Bounds on the spin states of a tetrahedral d³ complex

The cluster has eight orbitals and nine electrons, with model parameters in eV:
- ion A: orbitals xz, yz, xy, z² and x²−y² at ε = −0.8, with xz, yz and xy raised by 0.5; U = 4, J = 0.8
- ligand L: orbitals xz, yz and xy at ε = 0; no interaction
Each atom has Σ εᵢnᵢ + U Σ nᵢ↑nᵢ↓, plus Kanamori's (U − 5J/2)nᵢnⱼ − 2J Sᵢ·Sⱼ + J(c†ᵢ↑c†ᵢ↓cⱼ↓cⱼ↑ + h.c.) for each pair of its orbitals. The hopping −t Σσ (c†ᵢσ cⱼσ + h.c.) has t = 0.8 for A(xz)–L(xz), A(yz)–L(yz) and A(xy)–L(xy). Ligand orbitals are named after the d orbitals whose symmetry they share.

E(S) is this finite model's lowest energy with total spin S, measured from 2.9 eV, the rounded minimum without hopping. Which spin is lowest, and how much of the Hilbert space does a proof need?

Bounds are rounded outwards (lower ones down, upper ones up, after a tiny safety margin that can shift even round values). Differences and percentages come from the printed numbers.

Write n(s) for an atom with n electrons and spin s. The atomic multiplets used below are
- A: 3(3/2) at 2.9; 3(1/2) at 5 and 5.8; 4(2) at 7.4; 4(1) at 10.354, 10.6, 13 and 13.246; 4(0) at 11.954; 5(5/2) at 13.5; 5(3/2) at 17.357, 17.5 and 19.1
- L: 0 for any filling

Sort the states of spin S into classes by the multiplet on each atom. If a state's parts have lengths xₖ, then ⟨H⟩ ≥ Σ fₖxₖ² − 2Σ τₖₗxₖxₗ, where fₖ is class k's atomic energy and τₖₗ, for l < k, is the norm of the hopping between two classes. So this comparison matrix's lowest eigenvalue bounds E(S) from below. H also conserves the parity of the electron count in each of {A(xz), L(xz)}, {A(yz), L(yz)}, {A(xy), L(xy)}, A(z²) and A(x²−y²), so each parity sector can have its own matrix, and E(S) is at least the least of their bounds. Numerically a lowest state lies in (even, even, even, even, odd) for S = 1/2, (even, even, odd, odd, odd) for S = 3/2 and (even, odd, even, odd, odd) for S = 5/2. There the matrix has 33 classes for S = 1/2, 21 classes for S = 3/2 and nine classes for S = 5/2, of which the table lists the main ones.

class | A L | f | τ to earlier rows, S = 1/2 | τ to earlier rows, S = 3/2 | τ to earlier rows, S = 5/2 | x² at the bound, S = 3/2 | true weight
1 | 3(3/2) 6(0) | 0 | no such state | – | no such state | 0.907 | 0.910
2 | 3(1/2) 6(0) | 2.1 | – | no such state | no such state | – | –
3 | 3(1/2) 6(0) | 2.9 | – | no such state | no such state | – | –
4 | 4(2) 5(1/2) | 4.5 | no such state | 1.26 to 1 | – | 0.066 | 0.066
5 | 4(1) 5(1/2) | 7.454 | 1.64 to 2, 0.301 to 3 | no such state | no such state | – | –
6 | 4(1) 5(1/2) | 7.7 | no such state | 1.18 to 1 | no such state | 0.022 | 0.020
7 | 4(0) 5(1/2) | 9.054 | 0.948 to 2, 0.174 to 3 | no such state | no such state | – | –
8 | 4(1) 5(1/2) | 10.1 | no such state | 0.462 to 1 | no such state | 0.002 | 0.002
9 | 4(1) 5(1/2) | 10.346 | 0.181 to 2, 0.624 to 3 | no such state | no such state | – | –
10 | 5(5/2) 4(0) | 10.6 | no such state | no such state | 0.800 to 4 | – | –
11 | 5(5/2) 4(1) | 10.6 | no such state | 1.24 to 4 | 0.947 to 4 | 0.0009 | 0.0008
12 | 5(3/2) 4(1) | 14.457 | 1.73 to 5, 0.132 to 9 | no such state | no such state | – | –
13 | 5(3/2) 4(1) | 14.6 | no such state | 0.600 to 4, 1.22 to 6 | 0.980 to 4 | 0.0005 | 0.0003
14 | 5(3/2) 4(1) | 16.2 | no such state | 0.346 to 4, 0.683 to 6, 0.843 to 8 | 0.566 to 4 | 0.0002 | 0.0001
the rest | … | … | … | … | … | 0.001 | 0.001

With their entries unrounded, the whole matrices' lowest eigenvalues are at least 1.4575, −0.5463 and 4.1328. Next, keep all states below a cut in f. Alone they give an upper bound. Keeping their coupling to the rest, whose own block is replaced by floors from its comparison matrix, gives a lower bound. For S = 3/2 the cuts keep 9, 10, 25, 130 and 289 of 1344 states. The last row is a verified diagonalization, and the others took 48 s in all.

method | E(1/2) | E(3/2) | E(5/2)
classes by charge alone | ≥ 1.407 | ≥ −0.679 | ≥ 4.193
classes by multiplet | ≥ 1.445 | ≥ −0.554 | ≥ 4.054
classes by multiplet and parity | ≥ 1.457 | ≥ −0.547 | ≥ 4.132
cut at 1 eV | ≥ 1.457 | [−0.547, 0.001] | ≥ 4.132
cut at 3 eV | [1.457, 2.101] | [−0.547, 0.001] | ≥ 4.132
cut at 6 eV | [1.457, 2.101] | [−0.547, −0.331] | [4.190, 4.501]
cut at 10 eV | [1.457, 1.526] | [−0.547, −0.489] | [4.190, 4.501]
cut at 16 eV | [1.480, 1.504] | [−0.538, −0.528] | [4.257, 4.290]
all states | [1.4821, 1.4822] | [−0.5374, −0.5373] | [4.2599, 4.2600]

For S = 3/2 the multiplet bound in the sector shown misses the last row's upper end by 0.009 eV, or 1.7% of |E(3/2)|, which measures the gain from hopping. Making the true state's couplings between classes all negative changes nothing, so the slack comes from its parts not attaining the norms and floors. Finer classes needn't help: for S = 5/2, splitting the charge classes by multiplet lowers the bound. The ground state is a quartet, as the same diagonalization puts the spins not shown at or above 10.55 eV, and the doublet is 2019.4 to 2019.6 meV higher. Given its upper bound, the rows down to classes by charge alone already exclude the other spins shown.

With every hopping scaled, the bound by multiplet and parity and a numerical eigenvector give these brackets.

factor | E(1/2) | E(3/2) | E(5/2) | width/|E(3/2)|
0.25 | [2.06011, 2.06023] | [−0.03476, −0.03471] | [4.4766, 4.4848] | 0.14%
0.5 | [1.9402, 1.9419] | [−0.13849, −0.13788] | [4.406, 4.440] | 0.44%
1.5 | [0.647, 0.757] | [−1.205, −1.163] | [3.691, 3.970] | 3.6%
2 | [−0.486, −0.191] | [−2.092, −1.978] | [3.100, 3.580] | 5.8%